A particle in a convex quadrilateral

The vertices are A(0, 0), B(1, 0), C(7, 1) and D(5, 3). Bound the lowest eigenvalue λ of the continuum −∇² with hard walls.

Bounds are rounded outwards (lower ones down, upper ones up), and mean energies are rounded up. Gaps come from the printed bounds.

Each side has a linear function d that vanishes on it, and a point's distance from it is d/|∇d|.

side | function | length | value at (9/2, 3/2) | length/distance
AB | d₁ = y | 1 | 3/2 | 2/3
BC | d₂ = 6y + 1 − x | √37 | 11/2 | 74/11
CD | d₃ = 8 − x − y | 2√2 | 2 | 2
DA | d₄ = 3x − 5y | √34 | 6 | 17/3

The area is S = 8.5, the perimeter P = 15.7421, and the last column adds up to Q = 15.061. As 8d₂ + 13d₃ + 7d₄ = 112, the inradius is R ≤ 112/(8√37 + 13√2 + 7√34) ≤ 1.039. With j = 2.4048255… the first zero of J₀, the classical inequalities for convex regions give:

name | inequality | bound
Hersch | λ ≥ (π/2R)² | 2.285
Makai | λ ≥ (πP/4S)² | 2.115
Faber–Krahn | λ ≥ πj²/S | 2.137
Pólya–Szegő | λ ≤ j²Q/2S | 5.124
Pólya | λ ≤ (πP/2S)² | 8.464

Next, |∇ψ|² = (1/10)(∂xψ + 3∂yψ)² + (1/10)(3∂xψ − ∂yψ)². The longest chords in these directions are (14/17)×(1, 3) (between D and (71/17, 9/17)) and (8/7)×(3, −1) (between C and (25/7, 15/7)). On a chord t×v, the squared derivative along v costs at least π²/t², so λ ≥ π²(289/1960 + 49/640) ≥ 2.210.

Barta's bound is the infimum of −∇²φ/φ for a positive φ. With φ = d₂ d₃^0.8 d₄^0.8 that ratio is

0.32/d₃² + 5.44/d₄² + 8/(d₂d₃) + 52.8/(d₂d₄) − 2.56/(d₃d₄).

Exact Bernstein coefficients on 24 triangles show it to be at least 2.21. At (4.7, 1.8), where d = (1.8, 7.1, 1.5, 5.1), it is 2.226. This bound is below Hersch's.

Crouzeix–Raviart elements prove λ₂ ≥ 5.99, so Temple's bound is mean − variance/(5.99 − mean). The trial states are d₁d₂d₃d₄ times a polynomial. The mean energy and variance below belong to the polynomial that is best for Temple, and Rayleigh's upper bound has its own.

degree | terms | mean | variance | Temple | Rayleigh | gap/Rayleigh | time
0 | 1 | 4.187 | 12.5 | no bound | 4.187 | – | 4 ms
1 | 3 | 3.819 | 3.663 | 2.131 | 3.812 | 44% | 5 ms
2 | 6 | 3.770 | 1.77 | 2.972 | 3.686 | 19% | 6 ms
4 | 15 | 3.6209 | 0.1964 | 3.537 | 3.610 | 2.0% | 10 ms
6 | 28 | 3.6058 | 0.020 | 3.5974 | 3.6055 | 0.22% | 20 ms
8 | 45 | 3.6063 | 0.0091 | 3.6024 | 3.6054 | 0.083% | 30 ms

Lehmann–Goerisch with 641 quintic finite-element functions gives 3.605329 ≤ λ ≤ 3.605331. At B, with 170.5°, ψ grows as r^1.06, but these polynomials as r².